Free energy of a mixed-spin Heisenberg cluster of seven sites

Quantum spins a, c, d, f, g of size 1/2 and b, e of size 3/2 have H = ΣJ S·S′ = 3 (a·d + b·e) + a·e + b·d + b·f + b·g + c·e + d·e. With ħ and Boltzmann's constant 1, bound F = −T ln Z at T = 3.

Bounds are rounded outwards (lower ones down, upper ones up), and the gaps between them come from the printed numbers.

There are 2⁵ × 4² = 512 states. With X = S(S + 1) = 3/4 and 15/4, the means mₙ of Hⁿ over them are m₁ = 0, m₂ = ΣJ²XX′/3 = (9×(3/4)² + 6×(3/4)×(15/4) + 9×(15/4)²)/3 = 99/2 and, with two triangles, ade and bde, m₃ = (2/3)ΣΠ(JX) − ΣJ³XX′/6 = (2/3)(405/64 + 2025/64) − (1647/4)/6 = −693/16. Exact integer traces give the next ones as 149217/32, −374325/32, 36309273/64, −327869829/128.

Adding angular momenta, 3 a·d ≥ −9/4, e·(a + c) ≥ −5/2, d·(b + e) ≥ −2, 3 b·e ≥ −45/4 and b·(f + g) ≥ −5/2, so H ≥ −41/2. Parallel spins give the ceiling 12.

Z/512 is the mean over the spectrum of φ(x) = exp(−(1/3)x), whose derivatives alternate in sign. A Gauss, Radau or Lobatto rule replaces the spectrum by a few weighted nodes with the same first K moments. It fixes none, one or both of those two ends as nodes, and the others are the roots of an orthogonal polynomial. By Hermite's remainder it overestimates Z if it has a node at −41/2, and otherwise underestimates it.
K = 2: Radau gives (198/1879) φ(−41/2) + 0.8946 φ(99/41) ≈ 97.82 + 0.40, so F ≥ −32.477.
   Radau gives (32/43) φ(−33/8) + (11/43) φ(12) ≈ 2.943 + 0.005, so F ≤ −21.958.
K = 3: Lobatto gives 0.04380 φ(−41/2) + 0.7598 φ(−1.921) + 0.1964 φ(12) ≈ 40.66 + 1.44 + 0.004, so F ≥ −29.936.
   Gauss, from the roots of 8x² + 7x − 396, gives 0.46897 φ(−7.4867) + 0.5310 φ(6.612) ≈ 5.6880 + 0.0586, so F ≤ −23.960.
K = 4: Radau, from the roots of 298056x² − 500120x − 12916431, gives 0.01499 φ(−41/2) + 0.5316 φ(−5.797) + 0.4534 φ(7.475) ≈ 13.91 + 3.67 + 0.04, so F ≥ −27.323.
   Radau, from the roots of 29568x² + 174344x − 851169, gives 0.3395020 φ(−9.070167) + 0.54912 φ(3.1738) + 0.1114 φ(12) ≈ 6.98045 + 0.19064 + 0.00204, so F ≤ −24.626.
K = 5: Lobatto, from the roots of x² + 3.277x − 33.82, gives 0.006678 φ(−41/2) + 0.4076 φ(−7.680) + 0.4951 φ(4.403) + 0.09063 φ(12) ≈ 6.199 + 5.273 + 0.114 + 0.002, so F ≥ −26.065.
   Gauss, from the roots of x³ + 2.5167x² − 92.001x − 81.264, gives 0.223028 φ(−10.5246) + 0.46683 φ(−0.8698) + 0.31014 φ(8.878) ≈ 7.446 + 0.624 + 0.016, so F ≤ −24.985.
K = 6: Radau, from the roots of x³ − 0.653182x² − 86.6817x + 56.1045, gives 0.00276913 φ(−41/2) + 0.29014 φ(−9.3075) + 0.44174 φ(0.6472) + 0.26535 φ(9.313) ≈ 2.571 + 6.457 + 0.356 + 0.012, so F ≥ −25.436.
   Radau, from the roots of x³ + 8.51254x² − 56.6468x − 253.866, gives 0.1527248 φ(−11.51714) + 0.4091 φ(−3.427) + 0.37674 φ(6.4317) + 0.06148 φ(12) ≈ 7.0988 + 1.2821 + 0.0442 + 0.0011, so F ≤ −25.109.

Twenty traces took 0.1 s. Gaps are relative to −T ln 512 − F, which is 6.46 at the last row's midpoint, and K = 11 is skipped.
K | F ≥ | F ≤ | gap
6 | −25.436 | −25.109 | 5.1%
7 | −25.242 | −25.152 | 1.4%
8 | −25.189 | −25.166 | 0.36%
9 | −25.1752 | −25.1702 | 0.077%
10 | −25.1722 | −25.1711 | 0.017%
12 | −25.171367 | −25.171332 | 0.00054%
13 | −25.1713419 | −25.1713372 | 7.3×10⁻⁵%
For the lower bound at K = 6, the bond-by-bond floor −21 gives −25.459, and the floor −15.39 from a certified diagonalization gives −25.254.

The susceptibility has χT = tr M²e^(−H/T)/Z, with M = ΣSᶻ. The same rules bound that trace, on the spectrum weighted by M², and it is divided by the opposite bound on Z. The mean of M² over all states is ΣX/3 = 15/4, that of M²H is (2/9)ΣJXX′ = 27/2, and higher powers of H give 407/2, 78897/64, 2450835/128, 16491723/128. With K = 12:
T | F ≥ | F ≤ | χT ≥ | χT ≤
12 | −76.908 | −76.907 | 2.738 | 2.739
6 | −41.293 | −41.292 | 2.054 | 2.055
3 | −25.172 | −25.171 | 1.404 | 1.405
3/2 | −18.62 | −18.59 | 0.92 | 0.96
3/4 | −17.42 | −16.29 | 0.12 | 5.08